Temple's inequality for the quantum dimer model on a graph of eight sites and twelve bonds

The bonds ⟨ij⟩ are 1–2, 1–3, 2–4, 2–5, 3–4, 3–6, 3–7, 4–5, 5–6, 5–8, 6–7, 7–8. The states are the coverings of all sites by disjoint bonds. Each way of re-pairing two dimers has amplitude −t, and adds v to the energy of the covering that allows it. Enclose the lowest eigenvalue E₀ for
  (a) t = 1; v = 3
  (b) t = 1; v = −1
  (c) t = 1; v = −3

Bounds on energies and overlaps are rounded outwards (lower ones down, upper ones up). Percentages come from the rounded numbers as printed.

(a) No off-diagonal element is positive, so by Perron–Frobenius some ground state is nonnegative and has every symmetry. Up to the site permutation (1 8)(2 7)(3 5)(4 6), the amplitudes (with their weights) are ψ₁ on [1–2 3–4 5–6 7–8] (1), ψ₂ on [1–2 3–4 5–8 6–7] (2), ψ₃ on [1–2 3–6 4–5 7–8] (1), ψ₄ on [1–3 2–4 5–8 6–7] (1). The weight w counts the configurations that share an amplitude. H is symmetric for the squared norm Σ wψ², and ⟨H⟩ = Σ wψ(Hψ)/Σ wψ². On the amplitudes, H acts as
  (Hψ)₁ = 9ψ₁ − 2ψ₂ − ψ₃
  (Hψ)₂ = −ψ₁ + 6ψ₂ − ψ₄
  (Hψ)₃ = −ψ₁ + 3ψ₃
  (Hψ)₄ = −2ψ₂ + 6ψ₄

Delete row and column 3. What is left maps (2, 4, 5) to (10, 17, 22), so none of its levels is below the smallest entry-by-entry ratio of the second vector to the first (Barta). By interlacing, the second level of these equations is at least β = 17/4. Then ⟨(H − E₀)(H − β)⟩ ≥ 0 gives E₀ ≥ ⟨H⟩ − σ²/(β − ⟨H⟩), for a state of variance σ² with ⟨H⟩ < β (Temple), while E₀ ≤ ⟨H⟩.

ψ = (1, 0, 4, 0) has Hψ = (5, −1, 11, 0), and
  ⟨ψ|ψ⟩ = 1 + 16 = 17
  ⟨ψ|Hψ⟩ = 5 + 44 = 49
  ⟨Hψ|Hψ⟩ = 25 + 2 + 121 = 148
So ⟨H⟩ = 49/17 ≤ 2.8824 and σ² = 148/17 − (49/17)² ≈ 0.3979. In terms of the three sums, Temple's bound is (β⟨ψ|Hψ⟩ − ⟨Hψ|Hψ⟩)/(β⟨ψ|ψ⟩ − ⟨ψ|Hψ⟩), so E₀ ≥ [(17/4)·49 − 148]/[(17/4)·17 − 49] = 241/93 ≥ 2.5913.

ψ = (3, 1, 16, 1) has Hψ = (9, 2, 45, 4), and
  ⟨ψ|ψ⟩ = 9 + 2 + 256 + 1 = 268
  ⟨ψ|Hψ⟩ = 27 + 4 + 720 + 4 = 755
  ⟨Hψ|Hψ⟩ = 81 + 8 + 2025 + 16 = 2130
So ⟨H⟩ = 755/268 ≤ 2.8172 and σ² = 2130/268 − (755/268)² ≈ 0.0113. Then E₀ ≥ [(17/4)·755 − 2130]/[(17/4)·268 − 755] = 4315/1536 ≥ 2.8092. This state's squared overlap with the ground state is at least (β − ⟨H⟩)/(β − E₀) (Eckart), and so by the lower bound at least 0.994.

Hence 2.8092 ≤ E₀ ≤ 2.8172, a gap of 4.4% of the trial energy's depth below the best unsymmetrized configuration (at 3). Numerically (uncertified) E₀ ≈ 2.81492, so the lower bound has 72% of the slack.

(b) Now
  (Hψ)₁ = −3ψ₁ − 2ψ₂ − ψ₃
  (Hψ)₂ = −ψ₁ − 2ψ₂ − ψ₄
  (Hψ)₃ = −ψ₁ − ψ₃
  (Hψ)₄ = −2ψ₂ − 2ψ₄

Delete row and column 2. What is left maps (2, 1, 1) to (−7, −3, −2), so β = −7/2.

ψ = (4, 2, 1, 2) has Hψ = (−17, −10, −5, −8), and
  ⟨ψ|ψ⟩ = 16 + 8 + 1 + 4 = 29
  ⟨ψ|Hψ⟩ = −68 − 40 − 5 − 16 = −129
  ⟨Hψ|Hψ⟩ = 289 + 200 + 25 + 64 = 578
So ⟨H⟩ = −129/29 ≤ −4.4482 and σ² = 578/29 − (129/29)² ≈ 0.1439. Then E₀ ≥ [−(7/2)·(−129) − 578]/[−(7/2)·29 + 129] = −23/5 = −4.6.

ψ = (10, 6, 3, 5) has Hψ = (−45, −27, −13, −22), and
  ⟨ψ|ψ⟩ = 100 + 72 + 9 + 25 = 206
  ⟨ψ|Hψ⟩ = −450 − 324 − 39 − 110 = −923
  ⟨Hψ|Hψ⟩ = 2025 + 1458 + 169 + 484 = 4136
So ⟨H⟩ = −923/206 ≤ −4.4805 and σ² = 4136/206 − (923/206)² ≈ 0.0021. Then E₀ ≥ [−(7/2)·(−923) − 4136]/[−(7/2)·206 + 923] = −1811/404 ≥ −4.4827. This state's squared overlap with the ground state is at least 0.997.

Hence −4.4827 ≤ E₀ ≤ −4.4805, a gap of 0.15% of the trial energy's depth below the best unsymmetrized configuration (at −3). Numerically E₀ ≈ −4.48119, so the lower bound has 69% of the slack.

(c) Now
  (Hψ)₁ = −9ψ₁ − 2ψ₂ − ψ₃
  (Hψ)₂ = −ψ₁ − 6ψ₂ − ψ₄
  (Hψ)₃ = −ψ₁ − 3ψ₃
  (Hψ)₄ = −2ψ₂ − 6ψ₄

Delete row and column 1. What is left maps (2, 1, 3) to (−15, −3, −22), so β = −15/2.

ψ = (4, 1, 1, 1) has Hψ = (−39, −11, −7, −8), and
  ⟨ψ|ψ⟩ = 16 + 2 + 1 + 1 = 20
  ⟨ψ|Hψ⟩ = −156 − 22 − 7 − 8 = −193
  ⟨Hψ|Hψ⟩ = 1521 + 242 + 49 + 64 = 1876
So ⟨H⟩ = −193/20 = −9.65 and σ² = 1876/20 − (193/20)² = 0.6775. Then E₀ ≥ [−(15/2)·(−193) − 1876]/[−(15/2)·20 + 193] = −857/86 ≥ −9.9652.

ψ = (13, 4, 2, 2) has Hψ = (−127, −39, −19, −20), and
  ⟨ψ|ψ⟩ = 169 + 32 + 4 + 4 = 209
  ⟨ψ|Hψ⟩ = −1651 − 312 − 38 − 40 = −2041
  ⟨Hψ|Hψ⟩ = 16129 + 3042 + 361 + 400 = 19932
So ⟨H⟩ = −2041/209 ≤ −9.7655 and σ² = 19932/209 − (2041/209)² ≈ 0.0024. Then E₀ ≥ [−(15/2)·(−2041) − 19932]/[−(15/2)·209 + 2041] = −9249/947 ≥ −9.7667. This state's squared overlap with the ground state is at least 0.999.

Hence −9.7667 ≤ E₀ ≤ −9.7655, a gap of 0.16% of the trial energy's depth below the best unsymmetrized configuration (at −9). Numerically E₀ ≈ −9.76604, so the lower bound has 55% of the slack.